Cutting a 12-site piece of the triangular lattice into fragments: lower bounds in the Hubbard model

The sites, with one orbital each, lie on a triangular grid:

   1   2   3   4
 5       6   7   8   9
  10  11          12

The 17 nearest-neighbour bonds are 1–2–3–4, 6–7–8–9, 10–11, 1–5, 2–6, 3–6, 3–7, 4–7, 4–8, 5–10, 6–11, 8–12 and 9–12. The Hamiltonian is H = −t Σ hᵢⱼ + Σ εᵢnᵢ + U Σ nᵢ↑nᵢ↓, where hᵢⱼ = Σσ (c†ᵢσ cⱼσ + h.c.) hops along a bond. Here t = −1 and U = 3, so energies are in units of |t|. The site energy εᵢ is −2 on site 6, and 0 elsewhere.

We bound E₀, the lowest energy of this finite lattice model with 10 electrons, using interacting pieces of at most five sites.

Bounds are rounded outwards (lower ones down, upper ones up, after a tiny safety margin that can shift even round values), unless marked “about”. Gaps and percentages come from the printed numbers.

From above, the best determinant found, which breaks spin symmetry with |n↑ − n↓| up to 0.66, gives −12.054 and a Lanczos vector of spin 0 over 627,264 determinants gives E₀ ≤ −12.974, with a hopping energy of −13.8. For a lower bound, put xᵢ = nᵢ − 1 and qᵢ = xᵢ²/2. Since Σxᵢ = −2, the on-site terms equal 3Σqᵢ − 2x₆ − 5, and any multiple μ(Σxᵢ + 2) can be subtracted. If H is cut into pieces, E₀ is at least the sum of their lowest eigenvalues, each taken over all electron numbers N and spins S (Anderson's bound).

Start with the bonds. Each term is shared equally among those of the 17 pieces that contain it. Here μ = −2.4, which leaves a constant of −0.2. Like pieces share a row.

piece | how many | N, S | energy ≥
h₁₂ + 1.5q₁ + q₂ + 1.2x₁ + 0.8x₂ | 1 | 2, 0 | −1.492
h₁₅ + 1.5(q₁ + q₅) + 1.2(x₁ + x₅) | 4 | 1, 1/2 | −1.451
h₂₃ + q₂ + 0.75q₃ + 0.8x₂ + 0.6x₃ | 4 | 2, 0 | −1.617
h₂₆ + q₂ + 0.75q₆ + 0.8x₂ + 0.1x₆ | 1 | 2, 0 | −1.688
h₃₆ + 0.75(q₃ + q₆) + 0.6x₃ + 0.1x₆ | 2 | 2, 0 | −1.703
h₃₇ + 0.75(q₃ + q₇) + 0.6(x₃ + x₇) | 2 | 2, 0 | −1.660
h₆,₁₁ + 0.75q₆ + 1.5q₁₁ + 0.1x₆ + 1.2x₁₁ | 1 | 2, 0 | −1.683
h₈₉ + 0.75q₈ + 1.5q₉ + 0.6x₈ + 1.2x₉ | 2 | 2, 0 | −1.565

So E₀ ≥ −0.2 − 1.492 − 4×1.451 − 4×1.617 − 1.688 − 2×1.703 − 2×1.660 − 1.683 − 2×1.565 = −27.191. The pieces' ground states disagree: ⟨q₁⟩ is 0.181 in {1, 2} but 0.250 in {1, 5} (the symmetry-averaged trial state has 0.187). Moving a little of a term to the piece where it contributes the higher energy raises the sum.

The next table tunes the shares, then adds a free-electron piece that spans the whole graph (its minimum is −Σ|one-electron levels|), and then lets overlapping pieces trade terms Sᵢ·Sⱼ, xᵢxⱼ and longer hops that cancel in the sum. Each entry has its own tuned μ. A piece that lies inside a larger one is dropped.

pieces | how many | sites in each | equal | tuned | free piece | trades | gap/hopping energy | seconds
bonds | 17 | 2 | −27.16 | −26.55 | −16.42 | −16.42 | 25% | 1.6
stars (a site and its neighbours) | 9 | 3–5 | −16.01 | −14.92 | −14.65 | −14.12 | 8.3% | 4.9
connected triples | 26 | 3 | −20.57 | −16.46 | −15.26 | −14.96 | 14% | 7.5
connected sets of four | 41 | 4 | −19.36 | −14.99 | −14.71 | −14.36 | 10% | 36

For the stars, the three steps remove 36%, 9% and 17% of the equal shares' gap. Without the free piece, the tuned bonds do worse than simply dropping U, which gives about −17.94.

Here is a whole certificate on the stars, with the shares from the column “free piece” rounded. Here μ = −1.2, which leaves a constant of −2.6. One piece is left with no terms. A piece's slack is its mean in the trial state less its bound.

piece | copies | N, S | energy ≥ | slack
0.25h₁₂ + 0.3h₂₃ + 0.2h₂₆ + 0.05h₃₆ + 0.55q₁ + 1.55q₂ + 0.5q₃ + 0.1q₆ + 0.15(x₁ + x₃) + 0.45x₂ | 1 | 4, 0 | −0.483 | 0.124
0.3h₁₂ + 0.25h₁₅ + 1.6q₁ + 0.55q₂ + 0.6q₅ + 0.55x₁ + 0.15(x₂ + x₅) | 1 | 3, 1/2 | −0.385 | 0.144
0.35(h₁₅ + h₅,₁₀) + 0.85q₁ + 1.7q₅ + 0.8q₁₀ + 0.25x₁ + 0.6x₅ + 0.2x₁₀ | 1 | 2, 0 | −0.504 | 0.122
0.25h₂₃ + 0.4(h₂₆ + h₃₆ + h₆₇ + h₆,₁₁) + 0.1h₃₇ + 0.9(q₂ + q₃) + 2.35q₆ + 0.6(q₇ + q₁₁) + 0.25x₂ + 0.35x₃ − 0.55x₆ + 0.1(x₇ + x₁₁) | 1 | 4, 0 | −1.039 | 0.245
0.65(h₃₄ + h₄₇) + 0.15h₃₆ + 0.5h₃₇ + 0.55h₄₈ + 0.3h₆₇ + 0.45h₇₈ + 1.6q₃ + 3q₄ + 0.4q₆ + 2.35q₇ + 0.8q₈ + 0.4x₃ + 0.9x₄ − 0.2x₆ + 0.8x₇ + 0.05x₈ | 1 | 5, 1/2 | −1.582 | 0.368
0.05h₄₇ + 0.15h₄₈ + 0.2h₇₈ + 0.8(h₈₉ + h₈,₁₂) + 0.95h₉,₁₂ + 0.05q₇ + 2.2q₈ + 3(q₉ + q₁₂) + 0.05(x₄ + x₇) + 0.95x₈ + 1.15(x₉ + x₁₂) | 1 | 4, 0 | −1.649 | 0.095
0.3h₅,₁₀ + 0.35h₁₀,₁₁ + 0.7q₅ + 1.7q₁₀ + 0.95q₁₁ + 0.2x₅ + 0.55x₁₀ + 0.3x₁₁ | 1 | 2, 0 | −0.449 | 0.120
0.2h₆,₁₁ + 0.25h₁₀,₁₁ + 0.15q₆ + 0.5q₁₀ + 1.45q₁₁ − 0.05x₆ + 0.2x₁₀ + 0.6x₁₁ | 1 | 3, 1/2 | −0.381 | 0.111
0.45(h₁₂ + h₂₃) + 0.4(h₁₅ + h₂₆ + h₃₆ + h₃₇ + h₆,₁₁ + h₁₀,₁₁) + 0.35(h₃₄ + h₅,₁₀ + h₇₈) + 0.3(h₄₇ + h₄₈ + h₆₇) + 0.2(h₈₉ + h₈,₁₂) + 0.05h₉,₁₂ + 0.25(x₁ + x₄ + x₅ + x₇ + x₁₀) + 0.35x₂ + 0.3x₃ + 0.2(x₈ + x₁₁) + 0.05(x₉ + x₁₂) | 1 | free | −5.671 | 0.439

So E₀ ≥ −2.6 − 0.483 − 0.385 − 0.504 − 1.039 − 1.582 − 1.649 − 0.449 − 0.381 − 5.671 = −14.743. The slacks add up to 1.768, which is this certificate's gap up to rounding, and 25% of that lies in the free piece. The best entry in the table of all the cuts gives −14.12 ≤ E₀ ≤ −12.974.